Two electrons in an oblate quantum dot

Two electrons in a trap with frequencies 1, 1 and 1.5 have the relative Hamiltonian H = p² + ¼[x² + y² + 2.25z²] + λ/r on ℝ³, in oscillator units, with λ = 6. E₁ ≤ E₂ ≤ … are its triplet levels that are even in z, with angular momentum 3 about that axis.

Bounds, including ρ, are rounded outwards (lower ones down, upper ones up). Gaps come from the printed numbers.

At λ = 0, the levels 1.5(i + ½) + (j + 1), with i even and j = 3, 5, …, begin with 4.75 at (0, 3), 6.75 at (0, 5), 7.75 at (2, 3), 8.75 at (0, 7), 9.75 at (2, 5) and 10.75 at (0, 9). The tangent 6/r ≥ 9/3.26 − 3r²/3.26³ takes 0.3464 off each squared trap frequency, leaving modes 1.3797 and 0.8085. So E₁ ≥ 6.684 from 2.7607 + 0.5 × 1.3797 + 4 × 0.8085 and E₂ ≥ 8.301 from 2.7607 + 0.5 × 1.3797 + 6 × 0.8085.

Trial functions are rᵏ Y(l, m = 3) exp(−0.3r²), with θ the angle from the z axis and |l| ≤ k ≤ D. H sends rᵏ to [l(l + 1) − k(k + 1)]rᵏ⁻² + λrᵏ⁻¹ + (1.2k + 1.8)rᵏ + (−0.11 + 0.3125 cos²θ)rᵏ⁺², and between l = 3, 5 and 7, cos²θ has diagonal 1/9, 41/117, 93/221 and couplings √(16/891) and √(72/1859).

Levels rise with λ, and if Eₙ₊₁ ≥ ρ, a state with mean η < ρ and variance σ² proves Eₙ ≥ η − σ²/(ρ − η). So start from E₆ ≥ 10.75, and raise λ while the Ritz value of E₅ (D = 28) stays under that.
λ | Ritz values just below η | η − σ²/(ρ − η) | from here on
3.3 | 5.93, 7.86, 8.78, 9.80 | 10.7094 − (2.2×10⁻¹⁴)/(10.75 − 10.7094) | E₅ ≥ 10.709
6 | 6.84, 8.73, 9.60 | 10.6282 − (5.5×10⁻¹⁵)/(10.709 − 10.6282) | E₄ ≥ 10.628

At λ = 6, take ρ = 10.628. On the lowest three Ritz vectors, each negative eigenvalue μ of H − ρ against (H − ρ)² gives one of Lehmann's lower bounds ρ + 1/μ, from E₃ down. E₁'s gap is relative to its Coulomb shift 2.09.
D | functions | E₃ | E₂ | E₁ | σ² for E₁ | gap | time
6 | 6 | [9.16, 9.83] | [8.58, 8.84] | [6.8403, 6.8500] | 0.029 | 0.46% | 6 ms
8 | 12 | [9.533, 9.620] | [8.707, 8.733] | [6.84405, 6.84446] | 0.0015 | 0.020% | 9 ms
12 | 30 | [9.59852, 9.59897] | [8.724990, 8.725064] | [6.84425495, 6.84425539] | 1.6×10⁻⁶ | 2.1×10⁻⁵% | 20 ms
16 | 56 | [9.59891256, 9.59891316] | [8.725049755, 8.725049843] | [6.844255252, 6.844255254] | 9.8×10⁻¹⁰ | 9.6×10⁻⁸% | 30 ms
For E₁ alone, ρ = 8.301 would have served too. E₁'s trial state has weights 0.9683, 0.0308, 0.0009 in l = 3, 5, 7, and under 0.0001 in each other l.